Chiral Rabi model with a Stark term: lowest level of a sector

A doublet (σz = ±1, σ₊ = σ₋† = |↑⟩⟨↓|) couples to untruncated oscillators a and b. In units of a's quantum,
H = a†a + b†b + 0.1σz − 0.25σz a†a + 1.5(aσ₊ + a†σ₋) + 1.5(b†σ₊ + bσ₋).
Enclose the lowest energy E among the states that H connects to |0,0,↑⟩ (no quanta in a, none in b).

Bounds are rounded outwards (lower ones down, upper ones up). Gaps, misses and percentage errors come from the printed numbers.

bσ₋ annihilates |0,0,↑⟩, and a†σ₋ and b†σ₊ alternately generate |0,0,↑⟩, |1,0,↓⟩, |1,1,↑⟩, |2,1,↓⟩, |2,2,↑⟩, …. In this chain d(n) = ⟨n|H|n⟩ and β(n) = ⟨n−1|H|n⟩², counting sites from 0.
|j,j,↑⟩: d(2j) = j + j + 0.1 − 0.25j = 1.75j + 0.1, β(2j) = 2.25j.
|j+1,j,↓⟩: d(2j+1) = (j+1) + j − 0.1 + 0.25(j+1) = 2.25j + 1.15, β(2j+1) = 2.25(j+1).
Thus d = 0.1, 1.15, 1.85, 3.4, 3.6, 5.65, 5.35, 7.9, … and β = 0, 2.25, 2.25, 4.5, 4.5, 6.75, 6.75, 9, ….

For any weight q > 0, a link can lower the energy by at most qψ(n)² + (β/q)ψ(n−1)², by a completed square. So H ≥ diag R, with R(n) = d(n) − q(n) − β(n+1)/q(n+1) and q(0) = 0. The weights q(2j) = 1.5j and q(2j+1) = 1.25(j+1) give
R(2j) = 1.75j + 0.1 − 1.5j − 1.8 = 0.25j − 1.7,
R(2j+1) = 2.25j + 1.15 − 1.25(j+1) − 1.5 = j − 1.6.
So R = −1.7, −1.6, −1.45, −0.6, −1.2, … and E ≥ R(0) = −1.7.

Now keep sites 0 to 7 exact. For the tail, q(2j) = 1.5j and q(2j+1) = 1.5(j+1) give
R(2j) = 1.75j + 0.1 − 1.5j − 1.5 = 0.25j − 1.4,
R(2j+1) = 2.25j + 1.15 − 1.5(j+1) − 1.5 = 0.75j − 1.85.
Beyond site 7, R(n) ≥ R(8) = −0.4 ≥ x = −1.426, so there the pivots of H − x, eliminated inwards by p(n) = d(n) − x − β(n+1)/p(n+1), are at least q(n). From q(8) = 6, rounding down:
p(7): 9.326 − 9/6 → 7.826
p(6): 6.776 − 9/7.826 → 5.625
p(5): 7.076 − 6.75/5.625 → 5.876
p(4): 5.026 − 6.75/5.876 → 3.877
p(3): 4.826 − 4.5/3.877 → 3.665
p(2): 3.276 − 4.5/3.665 → 2.048
p(1): 2.576 − 2.25/2.048 → 1.477
p(0): 1.526 − 2.25/1.477 → 0.002
All are positive, so E ≥ −1.426. The state ψ = (49, −50, 37, −21, 12, −5, 2, −1) has Σψ² = 6885 and Σdψ² = 240.1 + 2875 + 2532.65 + 1499.4 + 518.4 + 141.25 + 21.4 + 7.9 = 7836.1, and the links subtract 2(2450√2.25 + 1850√2.25 + 777√4.5 + 252√4.5 + 60√6.75 + 10√6.75 + 2√9) ≥ 17641.4, so ⟨H⟩ ≤ (7836.1 − 17641.4)/6885 ≤ −1.424.

The coupling lowers the level by S = d(0) − E ≈ 1.52. Each row is a separate certificate, whose pivots keep more digits than the worked ones.
last site kept | lower (pivots) | upper (chain cut there) | gap/S | time
1 | −1.65 | −0.96 | 0.45 | 3 ms
2 | −1.49 | −1.24 | 0.16 | 3 ms
4 | −1.433 | −1.408 | 0.016 | 3 ms
6 | −1.4252 | −1.4241 | 7.2e-4 | 3 ms
9 | −1.4248451 | −1.4248424 | 1.8e-6 | 4 ms
11 | −1.424844489 | −1.424844458 | 2.0e-8 | 4 ms

The bound −1.7 misses by 18% of S, of which 64% is ⟨R⟩ − R(0) and 36% the dropped squares. Uncertified, ⟨a†a⟩ ≈ 0.743, ⟨b†b⟩ ≈ 0.310 and ⟨σz⟩ ≈ 0.134.

Second-order perturbation theory about site 0 gives 0.1 − 2.25/1.05 ≈ −2.043, which is too low by 41% of S. Fourth order adds (2.25/1.05²)(2.25/1.05 − 2.25/1.75) ≈ 1.749, and the sum, −0.294, is too high by 74% of S.

With the couplings scaled by λ, new round weights, and the miss and S taken from each row's upper bound:
λ | bound from the least R | E | its miss/S
0.25 | −0.0875 | [−0.0279, −0.0278] | 47%
0.5 | −0.4625 | [−0.3630, −0.3629] | 22%
1.5 | −3.725 | [−2.929, −2.928] | 26%
2 | −5.98 | [−4.94, −4.93] | 21%
3 | −13.85 | [−10.60, −10.59] | 30%